Quantum bond vibrations in a C₁₅H₁₁ skeleton with one five-membered ring and two seven-membered rings

In a Su–Schrieffer–Heeger model without Coulomb terms, 15 π electrons in all, each of spin ½, move on 15 carbon atoms, bonded along 1–2–3–4–5–6–7–1, 4–10–9–8–5, 8–15–14–13–12–11–9. The one-electron matrix h has −t on each of the 17 bonds, and each t is the coordinate of its own untruncated oscillator, with the potential (t − 1)²/κ and the quantum ω. In units of an unstrained bond's hopping, κ = 0.5 and ω = 0.2. Enclose the ground energy E, counted from the free oscillators' zero-point energy.

Bounds are rounded outwards (lower ones down, upper ones up), and both terms of a bond's energy are rounded so as to lower it. The tables' gaps come from the printed numbers.

At t = 1, det(x + h) = (x − 1)(x³ + x² − 2x − 1)(x³ + x² − 4x − 3)(x⁸ − x⁷ − 9x⁶ + 7x⁵ + 24x⁴ − 14x³ − 19x² + 5x + 2). The occupied Hückel levels are −2.454, −1.912, −1.577, −1.450, −1.247, −1.000, −0.464, 0.237, the last singly, which before rounding give −19.972. A Lewis structure that doubles 1–7, 3–4, 5–6, 8–15, 9–10, 11–12, 13–14, at t = 1.5, gives E ≤ −7·2.5 = −17.5.

At any geometry the electrons' energy is at least −tr|X|, with X = h − μ, and tr|X| ≤ tr(A + XA⁻¹X)/2 for every matrix A > 0. That is quadratic in the t's, so H lies above a set of softened harmonic oscillators. For μ = 0 and a diagonal A, each atom adds −A/2. A bond gains −ct², with c the mean of 1/A on its two atoms, and its ground energy is −c/(1 − κc) + (ω/2)(√(1 − κc) − 1).
A = 2, as in McClelland's bound, gives E ≥ −15·1 − 17(0.6667 + 0.0134) = −26.5617. Better, take A = 1.9 on the eleven atoms with two bonds and 2.3 on the four atoms with three bonds:
eight bonds of type 2–2: c = 10/19, 1 − κc = 14/19, energy −0.7143 − 0.0142
six bonds of type 2–3: c = 210/437, 1 − κc = 332/437, energy −0.6326 − 0.0129
three bonds of type 3–3: c = 10/23, 1 − κc = 18/23, energy −0.5556 − 0.0116
So E ≥ −(11·1.9 + 4·2.3)/2 − 8·0.7285 − 6·0.6455 − 3·0.5672 = −26.4526.

From above, relaxing the bonds to t = 1 + κp, with p the bond order, moves the levels to −3.12, −2.49, −2.07, −1.91, −1.64, −1.26, −0.63, 0.28, at an elastic cost of 2.988. From the unrounded levels, that determinant gives E ≤ −22.955, and mixing in states with one phonon and one electron–hole pair gives E ≤ −23.052 (30 ms). The tables give upper minus lower bound relative to the upper bound's gain over Hückel, here 3.080. The choice A = |X|, with μ at the Fermi level, makes the inequality exact at one geometry, but here μ lies on the half-filled level, so |X| is singular. The first two rows are worked above, and the last bound is a separate certificate with a full matrix A.
A | E ≥ | gap
a number | −26.5617 | 114%
by number of bonds | −26.4526 | 110%
optimized (20 ms) | −23.568 | 17%

The optimized A leaves frequencies of 0.58 to 0.88 times ω. Against the determinant it loses 0.613, 28% of that in the potential's minimum and 72% in zero-point energy, while the phonon admixture gains 0.097. Uncertified:
bonds | relaxed t | mean t in the lower bound
1–2, 12–13 | 1.33 | 1.30
1–7, 13–14 | 1.29 | 1.31
2–3, 11–12 | 1.33 | 1.34
3–4, 9–11 | 1.28 | 1.26
4–5, 8–9 | 1.21 | 1.21
4–10, 9–10 | 1.31 | 1.30
5–6, 8–15 | 1.26 | 1.28
5–8 | 1.29 | 1.27
6–7, 14–15 | 1.36 | 1.33

one change | range of relaxed t | E ≥, optimized A | E ≤ | gap
ω = 0.03 | as above | −23.133 | −22.972 | 5.4%
ω = 0.3 | as above | −23.779 | −23.091 | 22%
ω = 0.5 | as above | −24.161 | −23.160 | 31%
ω = 1 | as above | −25.008 | −23.292 | 52%
κ = 0.1 | 1.04 to 1.07 | −20.759 | −20.592 | 27%
κ = 0.2 | 1.09 to 1.14 | −21.478 | −21.209 | 22%
κ = 0.3 | 1.13 to 1.21 | −22.183 | −21.825 | 19%
κ = 1.2 | 1.48 to 1.89 | −28.327 | −27.324 | 14%
κ = 1.5 | 1.57 to 2.14 | −30.364 | −29.153 | 13%